Is there a bond in the 5gπ state of an electron and the charges 1 and 2/3?

An electron in ℝ³ has H = −½Δ − 1/r_A − 2/(3r_B) in atomic units, with A and B fixed R apart. In ξ = (r_A+r_B)/R and η = (r_B−r_A)/R, the level that becomes 5g in the united atom, 5gπ, has axial angular momentum m = 1, no node in ξ and 3 nodes in η. With its energy E(R), does W = E + 2/(3R) have a well, or dip under its limit at infinite R?

Bounds are rounded outwards (lower ones down, upper ones up), with the well's depth rounded down and distances after "good to" up. The percentage comes from the printed numbers.

2pπ, 3dπ, 4fπ and 5gπ never cross, so at large R they end at −1/8 (n = 2 on A), −1/18 (n = 2 on B), −1/18 (n = 3 on A) and −1/32 (n = 4 on A), 5gπ with parabolic numbers n₁ = 0, n₂ = 2. There W ≈ −1/32 − 8/R² − 48/R³ (uncertified), which attracts at long range through the n = 4 state's dipole in the field of charge 2/3.

With E = −2p²/R², 2r_Ar_B(H−E) is the sum of X = −∂(ξ²−1)∂ + 1/(ξ²−1) + p²(ξ²−1) − (5/3)Rξ on ξ > 1 and Y = −∂(1−η²)∂ + 1/(1−η²) + p²(1−η²) − (1/3)Rη on |η| < 1. X's lowest eigenvalue α and Y's fourth β grow with p and cancel at the level, so 5gπ lies above a trial energy exactly when α + β > 0 there. On Laguerre and Legendre series, X and Y are diagonal plus a sum of squares. Dropping the squares beyond a cut gives exact floors under α and β, and zeroing the coefficients beyond it gives ceilings.
An uncertified scan of the curve suggests three distances, and their energies the trial value W = −0.041, where p² = (1/3)R + 0.0205R²:
R = 20, p² ≈ 14.867: α ≥ −26 and β ≥ 28, so α + β ≥ 2.
R = 30, p² ≈ 28.450: α ≤ −37.1 and β ≤ 36.8, so α + β ≤ −0.3.
R = 40, p² ≈ 46.133: α ≥ −48.3 and β ≥ 49.4, so α + β ≥ 1.1.
So W is under −0.041 at 30 but above it at 20 and 40, and has a minimum between. Shorter cuts at N Laguerre and L Legendre terms show how many that takes:
N | L | W(20) ≥ | W(30) ≤ | W(40) ≥ | well? | time
2 | 5 | −0.0460 | −0.0380 | −0.0650 | undecided | 6 ms
2 | 7 | −0.0351 | −0.0413 | −0.0428 | undecided | 5 ms
2 | 9 | −0.0346 | −0.0415 | −0.0404 | yes | 5 ms
3 | 11 | −0.0333 | −0.0416 | −0.0398 | yes | 5 ms

Closer triples narrow it. W(32) is at least 1.8×10⁻⁵ under W(30) and 0.00025 under W(34). W(31) is at least 3.0×10⁻⁶ under W(30.8) and 1.5×10⁻⁷ under W(31.2). W(31.09) is at least 3.9×10⁻⁹ under W(31.08) and 4.0×10⁻⁹ under W(31.1). So a minimum lies within 0.01 of 31.09, where W ≤ −0.0416.

Here are more enclosures along 5gπ. The kinetic energy T, and W's slope, which the virial theorem gives as −(W+T)/R from unrounded values, are uncertified.
R | E | W + 1/32 | T | slope
19 | [−0.0663, −0.0662] | [0.0000, 0.0002] | 0.0733 | −0.0022
25 | [−0.0664, −0.0663] | [−0.0085, −0.0083] | 0.0587 | −0.00076
32 | [−0.0625, −0.0624] | [−0.0105, −0.0103] | 0.0395 | 6.8×10⁻⁵
39 | [−0.0572, −0.0571] | [−0.0089, −0.0087] | 0.0274 | 0.00033
50 | [−0.0498, −0.0497] | [−0.0053, −0.0051] | 0.0215 | 0.00030
78 | [−0.0413, −0.0412] | [−0.0016, −0.0014] | 0.0294 | 4.3×10⁻⁵
120 | [−0.0374, −0.0373] | [−0.0006, −0.0004] | 0.0306 | 1.0×10⁻⁵

To cover the gaps between these points, note that the product RE falls as R grows, with slope −T. So a floor under E at R keeps W ≥ −0.05 inwards as far as (RE + 2/3)/(−0.05):
E(120) ≥ −0.0374 gives RW ≥ −4.488 + 2/3, good to 77.
E(77) ≥ −0.0415 gives RW ≥ −3.1955 + 2/3, good to 51.
E(51) ≥ −0.0492 gives RW ≥ −2.5092 + 2/3, good to 37.
E(37) ≥ −0.0587 gives RW ≥ −2.1719 + 2/3, good to 30.2.
E(30.2) ≥ −0.0638 gives RW ≥ −1.92676 + 2/3, good to 25.3.
E(25.3) ≥ −0.0663 gives RW ≥ −1.67739 + 2/3, good to 20.3.
E(20.3) ≥ −0.0667 gives RW ≥ −1.35401 + 2/3, good to 13.8.
E(13.8) ≥ −0.0629 gives RW ≥ −0.86802 + 2/3, good to 4.1.
E(4.1) ≥ −0.0562 gives RW ≥ −0.23042 + 2/3, good to 0.
That is 9 steps. W ≥ −0.0435 takes 18 steps (0.1 s). W ≥ −0.042 takes 42 steps (0.2 s).

So the least W for R ≤ 120 is in [−0.042, −0.0416], a gap of 3.9% of the depth 0.0103 that comes next. 5gπ is bound by at least 0.0103 hartree (0.28 eV) against −1/32. Multiplying both charges by t, at R/t, multiplies E by t² and the repulsion by t³, so it stays bound for t < 1 + 0.0103×31.09/(2/3), which is at least 1.48.